Density-matrix bounds for HNO⁺ as the N–H bond stretches, (7e, 6o)

The model geometry is Cs, with these bond lengths in Å: N–O 1.12; N–H 1.08. Angle: H–N–O 125°. From there N–H is set to r = 1.08, 1.3, 1.6, 1.8, 2.2 and 2.7 Å, the pieces moving rigidly. At each point H is the Coulomb Hamiltonian of 7 electrons in the 6 natural orbitals of a ²A′ CASSCF/def2-SVP solution, with 4 inner orbitals (4 a′) kept full. This finite model is defined by its integrals in double precision, and its lower bounds say nothing about the continuum.

Orbitals at 1.08 Å (Cs labels; main atomic weights):
1 (a′): σ(N–H); N 2s 38%, N 2p 33%
2 (a′): in-plane π(N–O); O 2p 53%, N 2p 41%
3 (a″): π(N–O); O 2p 58%, N 2p 41%
4 (a′): in-plane π*(N–O); O 2p 43%, N 2p 40%
5 (a″): π*(N–O); N 2p 58%, O 2p 41%
6 (a′): σ*(N–H); H 1s 58%, N 2p 25%

E(r) is H's lowest doublet eigenvalue, in millihartree (mEh) from −129.329 hartree. The correlation energy will mean its depth below Φ, the high-spin determinant of these orbitals with most weight in that state. How do the lower bounds hold up along this path, and what do they prove about its shape?

Energy bounds are rounded outwards (lower ones down, upper ones up). The gaps and percentages that follow come from the printed numbers.

⟨H⟩ is linear in the one- and two-electron density matrices (the moments), so its minimum under conditions that every state obeys is a lower bound, here certified in interval arithmetic. The minimizing moments are called the optimum. With annihilators a, occupations n = a†a and their total N, ⟨B†B⟩ ≥ 0 for any linear combination B of monomials aa (D), a†a† (Q) or a†a (G). For aaa (T1) or a†aa (T2), the three-electron terms cancel in ⟨B†B + BB†⟩ ≥ 0. With S_z = S = 1/2, the sum rules are ⟨X(N↑ − 4)⟩ = ⟨X(N↓ − 3)⟩ = ⟨XS₊⟩ = 0 for X = 1 or a†a.

Full CI gives the trial state Ψ (²A′), which is numerically exact, so the gaps below are the lower bounds' own slack.
r | natural occupations | weight of Φ | correlation energy | E ≤
1.08 Å | 1.98 1.97 1.91 1.03 0.09 0.02 | 0.93 | 103 | −103.712
1.3 Å | 1.98 1.96 1.91 1.02 0.09 0.04 | 0.92 | 112 | −88.586
1.6 Å | 1.98 1.94 1.92 1.01 0.09 0.07 | 0.91 | 128 | −66.357
1.8 Å | 1.98 1.93 1.92 1.01 0.09 0.08 | 0.91 | 129 | −65.884
2.2 Å | 1.99 1.92 1.92 1.00 0.09 0.08 | 0.92 | 131 | −73.122
2.7 Å | 1.99 1.92 1.92 1.00 0.09 0.09 | 0.92 | 132 | −76.530

Lower bounds, with each gap as a share of the correlation energy:
r | DQ | DQG | DQG+T1 | DQG+T1+T2
1.08 Å | −328 (218%) | −113.44 (9.4%) | −107.27 (3.5%) | −104.084 (0.36%)
1.3 Å | −362 (244%) | −100.24 (10%) | −93.24 (4.2%) | −89.325 (0.66%)
1.6 Å | −400 (261%) | −79.44 (10%) | −72.33 (4.7%) | −67.765 (1.1%)
1.8 Å | −408 (265%) | −77.20 (8.8%) | −71.63 (4.5%) | −67.549 (1.3%)
2.2 Å | −417 (263%) | −81.43 (6.3%) | −78.01 (3.7%) | −74.909 (1.4%)
2.7 Å | −420 (260%) | −84.00 (5.7%) | −81.25 (3.6%) | −78.357 (1.4%)
mean seconds | 0.2 | 0.3 | 0.5 | 2.7

Next is the DQG optimum, uncertified. An eigenvalue is the least value of a condition's mean square over B with coefficients of norm 1 (– if above −10⁻⁵).
r | DQG gap | largest difference from Ψ's occupations | T1 eigenvalue | T2 eigenvalue | gap closed by T1
1.08 Å | 9.728 | 0.021 | −0.0080 | −0.011 | 63%
1.3 Å | 11.654 | 0.027 | −0.013 | −0.018 | 60%
1.6 Å | 13.083 | 0.026 | −0.015 | −0.019 | 54%
1.8 Å | 11.316 | 0.020 | −0.011 | −0.016 | 49%
2.2 Å | 8.308 | 0.015 | −0.0082 | −0.012 | 41%
2.7 Å | 7.47 | 0.014 | −0.0077 | −0.012 | 37%

At 1.08 Å, Ψ has the leading weights |222100⟩ 0.928, |220120⟩ 0.028, |211210⟩ 0.026 (digits are occupations of that point's natural orbitals, in order). The DQG optimum violates T1, for example on orbitals 1 [σ(N–H)], 3 [π(N–O)], 5 [π*(N–O)] and 6 [σ*(N–H)]. Take B₁ = a₆↓a₃↓a₃↑ and B₂ = a₅↓a₃↓a₁↑ (braces are anticommutators).
rounded mean of | Ψ | DQG
{B₁†, B₁} = n₃↑n₃↓n₆↓ + (1−n₃↑)(1−n₃↓)(1−n₆↓) = 1 − n₃↑ − n₃↓ − n₆↓ + n₃↑n₃↓ + n₃↑n₆↓ + n₃↓n₆↓ | 0.0353 | 0.0375
{B₂†, B₂} = n₁↑n₃↓n₅↓ + (1−n₁↑)(1−n₃↓)(1−n₅↓) | 0.0022 | −0.0006
{B₁†, B₂} = [n₃↓ + (1−n₃↓)]a†₃↑a†₆↓a₅↓a₁↑ = a†₃↑a†₆↓a₅↓a₁↑ | −0.0038 | −0.0086
The last column's −0.0006 for B₂ is already impossible, and the cross term makes it worse. For B = B₁ + 3B₂, ⟨B†B + BB†⟩ = 0.0375 − 9×0.0006 − 6×0.0086 = −0.0195, against 0.0323 in Ψ. Alone, this 2×2 block gives E ≥ −113.35, closing 0.9% of the gap.

That optimum also violates T2, for example on orbitals 1 [σ(N–H)], 4 [in-plane π*(N–O)] and 5 [π*(N–O)]. Take B₁ = a†₄↑a₅↓a₁↓ and B₂ = a†₁↑a₅↓a₁↓.
rounded mean of | Ψ | DQG
{B₁†, B₁} = n₁↓(1−n₄↑)n₅↓ + (1−n₁↓)n₄↑(1−n₅↓) = n₄↑ − n₁↓n₄↑ + n₁↓n₅↓ − n₄↑n₅↓ | 0.0069 | 0.0015
{B₂†, B₂} = (1−n₁↑)n₁↓n₅↓ + n₁↑(1−n₁↓)(1−n₅↓) | 0.0041 | −0.0002
{B₁†, B₂} = −[n₁↓n₅↓ − (1−n₁↓)(1−n₅↓)]a†₁↑a₄↑ = (1 − n₁↓ − n₅↓)a†₁↑a₄↑ | −0.0032 | −0.0037
The last column's −0.0002 for B₂ is already impossible, and the cross term makes it worse. For B = B₁ + B₂, ⟨B†B + BB†⟩ = 0.0015 − 0.0002 − 2×0.0037 = −0.0061, against 0.0046 in Ψ. Alone, this 2×2 block gives E ≥ −113.39, closing 0.5% of the gap.

At 1.6 Å, where the DQG gap is largest in mEh, Ψ has the leading weights |222100⟩ 0.906, |220120⟩ 0.024, |211111⟩ 0.017. The DQG optimum violates T1, for example on orbitals 1 [on N], 3 [π(N–O)] and 5 [π*(N–O)]. Take B₁ = a₅↓a₁↓a₁↑ and B₂ = a₅↓a₃↓a₃↑.
rounded mean of | Ψ | DQG
{B₁†, B₁} = n₁↑n₁↓n₅↓ + (1−n₁↑)(1−n₁↓)(1−n₅↓) = 1 − n₁↑ − n₁↓ − n₅↓ + n₁↑n₁↓ + n₁↑n₅↓ + n₁↓n₅↓ | 0.0397 | 0.0371
{B₂†, B₂} = n₃↑n₃↓n₅↓ + (1−n₃↑)(1−n₃↓)(1−n₅↓) | 0.0039 | 0.0000
{B₁†, B₂} = [n₅↓ + (1−n₅↓)]a†₁↑a†₁↓a₃↓a₃↑ = a†₁↑a†₁↓a₃↓a₃↑ | 0.0081 | 0.0133
In the last column B₂ has a mean square of about zero, which by Cauchy–Schwarz leaves no room for such a cross term. For B = B₁ − 2B₂, ⟨B†B + BB†⟩ = 0.0371 + 4×0.0000 − 4×0.0133 = −0.0161, against 0.0229 in Ψ. Alone, this 2×2 block gives E ≥ −79.12, closing 2.4% of the gap.

That optimum also violates T2, for example on orbitals 1 [on N], 2 [in-plane π(N–O)], 4 [mixed] and 6 [σ*(N–H)]. Take B₁ = a†₄↑a₆↓a₂↓ and B₂ = a†₄↑a₆↓a₁↓.
rounded mean of | Ψ | DQG
{B₁†, B₁} = n₂↓(1−n₄↑)n₆↓ + (1−n₂↓)n₄↑(1−n₆↓) = n₄↑ − n₂↓n₄↑ + n₂↓n₆↓ − n₄↑n₆↓ | 0.0121 | 0.0102
{B₂†, B₂} = n₁↓(1−n₄↑)n₆↓ + (1−n₁↓)n₄↑(1−n₆↓) | 0.0069 | 0.0055
{B₁†, B₂} = [(1−n₄↑)n₆↓ − n₄↑(1−n₆↓)]a†₂↓a₁↓ = −(n₄↑ − n₆↓)a†₂↓a₁↓ | 0.0060 | 0.0115
In the last column the cross term's size exceeds the Cauchy–Schwarz limit √(0.0102×0.0055) = 0.0075. For B = B₁ − B₂, ⟨B†B + BB†⟩ = 0.0102 + 0.0055 − 2×0.0115 = −0.0073, against 0.0070 in Ψ. Alone, this 2×2 block gives E ≥ −79.33, closing 0.8% of the gap.

At 2.7 Å, Ψ has the leading weights |222100⟩ 0.916, |211111⟩ 0.029, |220120⟩ 0.022. The DQG optimum violates T2, for example on orbitals 2 [in-plane π(N–O)], 3 [π(N–O)], 5 [π*(N–O)] and 6 [in-plane π*(N–O)]. Take B₁ = a†₂↑a₃↓a₃↑ and B₂ = a†₆↑a₅↓a₃↑.
rounded mean of | Ψ | DQG
{B₁†, B₁} = (1−n₂↑)n₃↑n₃↓ + n₂↑(1−n₃↑)(1−n₃↓) = n₂↑ − n₂↑n₃↑ − n₂↑n₃↓ + n₃↑n₃↓ | 0.0448 | 0.0510
{B₂†, B₂} = n₃↑n₅↓(1−n₆↑) + (1−n₃↑)(1−n₅↓)n₆↑ | 0.0126 | 0.0037
{B₁†, B₂} = [n₃↑ + (1−n₃↑)]a†₃↓a†₆↑a₅↓a₂↑ = a†₃↓a†₆↑a₅↓a₂↑ | −0.0192 | −0.0208
In the last column the cross term's size exceeds the Cauchy–Schwarz limit √(0.0510×0.0037) = 0.0137. For B = B₁ + 2B₂, ⟨B†B + BB†⟩ = 0.0510 + 4×0.0037 − 4×0.0208 = −0.0174, against 0.0184 in Ψ. Alone, this 2×2 block, the better of two tried, gives E ≥ −83.95, closing 0.7% of the gap.

One point's lower bound and another's upper bound enclose E(2.7 Å) − E(1.08 Å), which the trial energies put at 27.182.
conditions | at least | at most | width over that
DQG | −84.00 − (−103.712) = 19.712 | −76.530 − (−113.44) = 36.91 | 63%
DQG+T1 | −81.25 − (−103.712) = 22.462 | −76.530 − (−107.27) = 30.74 | 30%
DQG+T1+T2 | −78.357 − (−103.712) = 25.355 | −76.530 − (−104.084) = 27.554 | 8.1%
DQG proves that 1.08 Å is the lowest of these points in this orbital space, whereas DQ cannot rule out 1.3 Å, 1.6 Å, 1.8 Å, 2.2 Å or 2.7 Å.